Which solvable potential comes closest to a sum of two powers?

In the continuum in three dimensions, H = −∇² + V(r) (ħ = 1, mass ½), with V(r) = r^(3/2) − 15/√r. With n radial nodes, bound the levels (n = 0, ℓ = 3), (n = 1, ℓ = 2), (n = 0, ℓ = 6) and (n = 2, ℓ = 3) by pointwise comparison with solvable potentials. Errors, in brackets, are relative to the kinetic energy.

Bounds are rounded outwards (lower ones down, upper ones up). Errors and the gap come from the printed numbers.

Let U be V plus the centrifugal term. If U − W ≥ c everywhere, min–max puts each level above c plus W's level, and U − W ≤ c puts it below. Each c is proved in interval arithmetic, for rounded parameters. Only some of the forms tried are listed. On each side the last is the best, leaving aside any that barely improves on a simpler one. Errors are measured from the middle of the node count's interval.

For n = 0, ℓ = 3, U = r^(3/2) − 15/√r + 12/r², and a validated node count gives −3.2289 < E < −3.2288, with a kinetic energy near 4.89.
- The Coulomb form, W = s(s − 1)/r² − b/r, has the level −b²/(2n + 2s)². With s = 4 and b = 17.4: W = 12/r² − 17.4/r and U − W ≥ 0.892, tightest at r ≈ 1.9. Adding −(17.4/8)² ≈ −4.731 gives E ≥ −3.84 (12%).
- The Pöschl–Teller form, W = α²s(s − 1)/sinh²(αr) − α²b(b + 1) sech²(αr), has the level −α²(b − s − 2n)² if b > s + 2n. With α = 0.3, s = 3.35 and b = 13: W = 0.708525/sinh²(0.3r) − 16.38 sech²(0.3r) and U − W ≥ 5.1102, tightest at r ≈ 1.4 and 2.5. Adding −(0.3·9.65)² ≈ −8.3810 gives E ≥ −3.271 (0.86%).
- From below, the search found no gain from moving s away from 4 in the Coulomb form.
- The oscillator form, W = s(s − 1)/r² + b²r², has the level b(4n + 2s + 1). With s = 4 and b = 1.08: W = 12/r² + 1.1664r² and U − W ≤ −12.442, tightest at r ≈ 2.0. Adding 1.08·9 ≈ 9.720 gives E ≤ −2.72 (10%).
- The trigonometric Rosen–Morse form, W = s(s − 1)α²/sin²(αr) − bα cot(αr), has the level −b²/(2n + 2s)² + α²(n + s)² inside a wall at π/α. With α = 0.48, s = 4.68 and b = 16.7: W = 3.96804096/sin²(0.48r) − 8.016 cot(0.48r) and U − W ≤ −5.0598, tightest at r ≈ 1.4. Adding 2.2464² − (16.7/9.36)² ≈ 1.8630 gives E ≤ −3.196 (0.67%).
- From above, the search found no gain from moving s away from 4 in the oscillator form.
The gap is 1.5%. This is how far the two best curves lie from U:
r | 1 | 1.4 | 1.9 | 2.5 | 3.2
probability inside r | 2% | 14% | 47% | 84% | 98%
Pöschl–Teller, below | 0.2392 | 0.0022 | 0.0211 | 0.0001 | 0.1366
trigonometric Rosen–Morse, above | 0.1512 | 0.0003 | 0.0198 | 0.0055 | 0.1231

For n = 1, ℓ = 2, U = r^(3/2) − 15/√r + 6/r², and a validated node count gives −2.035 < E < −2.034, with a kinetic energy near 5.36.
- Coulomb, with s = 3 and b = 17.3: W = 6/r² − 17.3/r and U − W ≥ 0.839, tightest at r ≈ 1.9. Adding −(17.3/8)² ≈ −4.676 gives E ≥ −3.84 (34%).
- Pöschl–Teller, with α = 0.34, s = 2.41 and b = 11.6: W = 0.39282036/sinh²(0.34r) − 16.896096 sech²(0.34r) and U − W ≥ 3.789, tightest at r ≈ 0.90 and 2.8. Adding −(0.34·7.19)² ≈ −5.976 gives E ≥ −2.19 (2.9%).
- Oscillator, with s = 3 and b = 0.945: W = 6/r² + 0.893025r² and U − W ≤ −11.107, tightest at r ≈ 2.4. Adding 0.945·11 ≈ 10.395 gives E ≤ −0.71 (25%).
- Trigonometric Rosen–Morse, with α = 0.51, s = 3.62 and b = 14.7: W = 2.46689244/sin²(0.51r) − 7.497 cot(0.51r) and U − W ≤ −4.943, tightest at r ≈ 0.94 and 2.8. Adding 2.3562² − (14.7/9.24)² ≈ 3.021 gives E ≤ −1.92 (2.1%).

For n = 0, ℓ = 6, U = r^(3/2) − 15/√r + 42/r², and a validated node count gives 2.5095 < E < 2.5096, with a kinetic energy near 6.12.
- Coulomb, with s = 7 and b = 34.1: W = 42/r² − 34.1/r and U − W ≥ 7.888, tightest at r ≈ 2.9. Adding −(34.1/14)² ≈ −5.933 gives E ≥ 1.95 (9.1%).
- Pöschl–Teller, with α = 0.17, s = 6.28 and b = 30.2: W = 0.95827776/sinh²(0.17r) − 27.230736 sech²(0.17r) and U − W ≥ 19.0304, tightest at r ≈ 3.6. Adding −(0.17·23.92)² ≈ −16.5356 gives E ≥ 2.494 (0.25%).
- Oscillator, with s = 7 and b = 0.811: W = 42/r² + 0.657721r² and U − W ≤ −9.38, tightest at r ≈ 3.1. Adding 0.811·15 ≈ 12.165 gives E ≤ 2.79 (4.6%).
- Trigonometric Rosen–Morse, with α = 0.34, s = 8.39 and b = 31.7: W = 7.16744276/sin²(0.34r) − 10.778 cot(0.34r) and U − W ≤ −2.0426, tightest at r ≈ 2.4 and 3.5. Adding 2.8526² − (31.7/16.78)² ≈ 4.5684 gives E ≤ 2.526 (0.27%).

For n = 2, ℓ = 3, U = r^(3/2) − 15/√r + 12/r², and a validated node count gives 3.012 < E < 3.013, with a kinetic energy near 6.63.
- Coulomb, with s = 4 and b = 28.2: W = 12/r² − 28.2/r and U − W ≥ 5.735, tightest at r ≈ 2.6. Adding −(28.2/12)² ≈ −5.523 gives E ≥ 0.21 (42%).
- Pöschl–Teller, with α = 0.22, s = 3.36 and b = 21.7: W = 0.38379264/sinh²(0.22r) − 23.841356 sech²(0.22r) and U − W ≥ 12.802, tightest at r ≈ 3.9. Adding −(0.22·14.34)² ≈ −9.953 gives E ≥ 2.84 (2.6%).
- Oscillator, with s = 4 and b = 0.77: W = 12/r² + 0.5929r² and U − W ≤ −8.717, tightest at r ≈ 3.3. Adding 0.77·17 ≈ 13.090 gives E ≤ 4.38 (21%).
- Trigonometric Rosen–Morse, with α = 0.41, s = 4.92 and b = 20.9: W = 3.24204384/sin²(0.41r) − 8.569 cot(0.41r) and U − W ≤ −2.585, tightest at r ≈ 1.2 and 3.8. Adding 2.8372² − (20.9/13.84)² ≈ 5.769 gives E ≤ 3.19 (2.7%).

By these comparisons, the step from (n = 0, ℓ = 3) up to (n = 1, ℓ = 2) is between 1.00 and 1.36, which proves their order.